Bounds on ground-state correlations in the t–J model on a chain with four-rings, pentagons and five sites per cell at n = 2/5

Spin-½ electrons move on an infinite one-dimensional lattice with sites A, B, C, D and E in each cell, and the operators c are projected so that no site is doubly occupied. Each cell's bonds, with the far end's cell offset in brackets, are of three types:
  α: A–B, A–C, B–D, C–D
  β: A–E, E–D(1)
  γ: E–E(1)
Coordination numbers are 3 for A and D, 2 for B and C, and 4 for E.

  H = Σ_bonds [−t T_ij + J(S_i·S_j − (1/4) n_i n_j)],

with T_ij = Σ_σ (c†_iσ c_jσ + h.c.), n_i = n_i↑ + n_i↓ and S_i the spin at i. Here t = 1 and J = 1. There are n = 2/5 electrons per site, or 2 per cell, and e is the ground-state energy per site. What can be proved about ⟨n(E0) n(E1)⟩ and ⟨T(A0,B0)⟩ and about other local means, in any ground state averaged over the translations and point symmetries of H? Sites are named by position, so B1 is site B of cell 1.

Bounds and proved ranges are rounded outwards (lower ends down, upper ends up), and a tiny safety margin can shift even round values. Percentages and ratios come from the printed numbers.

Averaging also over spin rotations changes none of the means bounded here. The state's expectation values (moments) have the given density, and obey four more kinds of constraint. Minimizing and maximizing a mean over all symmetric moments that do so is a semidefinite program, whose dual certifies the range.

Positivity: ⟨O†O⟩ ≥ 0 for every O on one bond, and for all linear combinations of the following. Operators are taken from windows: those of radius 0 to 5, counted in bonds, around the sites A0 E0 hold 2, 7, 15, 25, 35 and 45 sites. The largest supplies c_i. That of radius 1 supplies S_i; n_i; c†_i c_j; c_i c_j; ñ_i c_j; S_i c_j; S_i S_j. Here a pair i, j is a bond; ñ_i = n_i − 2/3. Adjoints and all spin components are included. These involve 641 moments and give e ≥ −0.8945.

Energy: a ground state lies below every trial state. Uncorrelated sites, filled at random, have energy −0.056. A Fermi sea with one fixed spin direction on each site (a net spin of 0.20 per site) gives e ≤ −0.6658. Matrix-product states of bond dimension 16, 40 and 100 give e ≤ −0.8465, −0.8532 and −0.8533. So the moments' energy is held below −0.8533.

Stationarity: ⟨[H, O]⟩ = 0 for every number-conserving O. A search among O of low degree gave 25 independent equations with no new moments, raising the bound to −0.8933. Examples follow. We write S_ij = ½ c†_i σ c_j + h.c. (σ being the Pauli matrices).
O = Σ_σ c†_iσ c_jσ − h.c., with i = E1, j = A1, gives after merging equivalent terms
  −2⟨n(A1)⟩ + 2⟨n(E1)⟩ + 2⟨T(B1,E1)⟩ − ⟨T(A1,D2)⟩ − ⟨T(A1,E2)⟩ − ⟨T(E0,A1)⟩ − ⟨n(A1) T(B1,E1)⟩ + 0.5⟨n(B1) T(A1,E1)⟩ + 4⟨S(A1)·S(B1,E1)⟩ − 2⟨S(B1)·S(A1,E1)⟩ − 0.25⟨n(A1) T(E1,D2)⟩ + 0.5⟨n(E1) T(A1,D2)⟩ + ⟨S(A1)·S(E1,D2)⟩ − 2⟨S(E1)·S(A1,D2)⟩ + 0.5⟨n(E1) T(A1,E2)⟩ − 0.25⟨n(E2) T(A1,E1)⟩ − 2⟨S(E1)·S(A1,E2)⟩ + ⟨S(E2)·S(A1,E1)⟩ − 0.25⟨n(E0) T(A1,E1)⟩ + 0.5⟨n(E1) T(E0,A1)⟩ + ⟨S(E0)·S(A1,E1)⟩ − 2⟨S(E1)·S(E0,A1)⟩ = 0.
Without stationarity, the moments found at the lowest and highest ⟨n(E0) n(E1)⟩ make it −0.40 and 0.50.
O = Σ_σ c†_iσ c_jσ − h.c., with i = B0, j = A0, gives after merging equivalent terms
  −2⟨n(A0)⟩ + 2⟨n(B0)⟩ − ⟨T(A0,D0)⟩ + ⟨T(B0,C0)⟩ + ⟨T(B0,E0)⟩ − 0.5⟨n(A0) T(B0,C0)⟩ + 0.25⟨n(B0) T(A0,C0)⟩ + 2⟨S(A0)·S(B0,C0)⟩ − ⟨S(B0)·S(A0,C0)⟩ − 0.25⟨n(A0) T(B0,D0)⟩ + 0.5⟨n(B0) T(A0,D0)⟩ + ⟨S(A0)·S(B0,D0)⟩ − 2⟨S(B0)·S(A0,D0)⟩ − 0.5⟨n(A0) T(B0,E0)⟩ + 0.25⟨n(E0) T(A0,B0)⟩ + 2⟨S(A0)·S(B0,E0)⟩ − ⟨S(E0)·S(A0,B0)⟩ = 0.
Without stationarity, the moments found at the lowest and highest ⟨n(E0) n(E1)⟩ make it −0.01 and −0.03.

Stability: the state is a ground state of H − μN for some chemical potential μ, so ⟨O†[H − μN, O]⟩ ≥ 0. This is imposed for linear combinations of one-site operators from the window of radius 1. Since μ is unknown, they have to conserve N. For Hermitian O it is the sum rule ⟨[O, [H, O]]⟩ ≥ 0:
  O = n(E0) gives 2⟨T(A0,E0)⟩ + 2⟨T(E0,E1)⟩ ≥ 0;
  O = Sᶻ(E0) gives 0.5⟨T(A0,E0)⟩ − (4/3)⟨S(A0)·S(E0)⟩ + 0.5⟨T(E0,E1)⟩ − (4/3)⟨S(E0)·S(E1)⟩ ≥ 0.

The table has the proved ranges as constraints are added, and then as some are weakened again.
constraints | ⟨n(E0) n(E1)⟩ | ⟨T(A0,B0)⟩ | seconds
single bonds and energy | 0.000 to 0.952 | 0.012 to 0.996 | <0.1
positivity and energy | 0.000 to 0.539 | 0.482 to 0.685 | 3
+ stationarity | 0.009 to 0.488 | 0.492 to 0.679 | 3
+ stability | 0.009 to 0.488 | 0.492 to 0.679 | 2
all four, with the mean-field ceiling −0.6658 | 0.000 to 0.917 | 0.139 to 0.699 | 2
no energy ceiling | 0.000 to 0.999 | −0.001 to 0.699 | 2
no energy ceiling and no stability | 0.000 to 0.999 | −0.703 to 0.699 | 2
For ⟨n(E0) n(E1)⟩, stationarity narrows the range by 11%. With no ceiling it is 2.1 times as wide. For ⟨T(A0,B0)⟩, stationarity narrows the range by 7.9%. With no ceiling it is 3.7 times as wide, and there stability cuts 50% of the range.

With all constraints, the proved ranges are these, beside uncertified values.
mean | bonds apart | proved range | best trial state | mean field
⟨n(B0)⟩ | 0 | 0.261 to 0.422 | 0.358 | 0.261
⟨n(E0)⟩ | 0 | 0.292 to 0.668 | 0.394 | 0.545
⟨n(A0)⟩ | 0 | 0.360 to 0.505 | 0.445 | 0.466
⟨T(A0,B0)⟩ | 1 | 0.492 to 0.679 | 0.597 | 0.479
⟨T(A0,E0)⟩ | 1 | 0.174 to 0.656 | 0.461 | 0.515
⟨T(E0,E1)⟩ | 1 | 0.087 to 0.686 | 0.405 | 0.384
⟨T(B0,C0)⟩ | 2 | 0.236 to 0.748 | 0.528 | 0.523
⟨T(A0,D1)⟩ | 2 | −0.361 to 0.548 | 0.061 | 0.193
⟨S(A0)·S(E0)⟩ | 1 | −0.175 to 0.028 | −0.035 | 0.047
⟨S(A0)·S(B0)⟩ | 1 | −0.096 to 0.001 | −0.066 | 0.016
⟨S(E0)·S(E1)⟩ | 1 | −0.251 to 0.065 | −0.028 | 0.065
⟨S(D0)·S(E0)⟩ | 2 | −0.226 to 0.169 | −0.036 | 0.060
⟨S(A0)·S(D1)⟩ | 2 | −0.232 to 0.222 | −0.002 | 0.052
⟨n(E0) n(E1)⟩ | 1 | 0.009 to 0.488 | 0.126 | 0.261
⟨n(A0) n(E0)⟩ | 1 | 0.063 to 0.293 | 0.135 | 0.188
⟨n(A0) n(B0)⟩ | 1 | 0.011 to 0.131 | 0.093 | 0.064

The sign of the spin correlation is left open for ⟨S(A0)·S(E0)⟩, ⟨S(A0)·S(B0)⟩, ⟨S(E0)·S(E1)⟩, ⟨S(D0)·S(E0)⟩ and ⟨S(A0)·S(D1)⟩. The ranges exclude the mean-field value of ⟨T(A0,B0)⟩, ⟨S(A0)·S(E0)⟩ and ⟨S(A0)·S(B0)⟩. The energy itself is known to 5.0% of the 0.7973 gained over the uncorrelated sites: −0.8933 ≤ e ≤ −0.8533.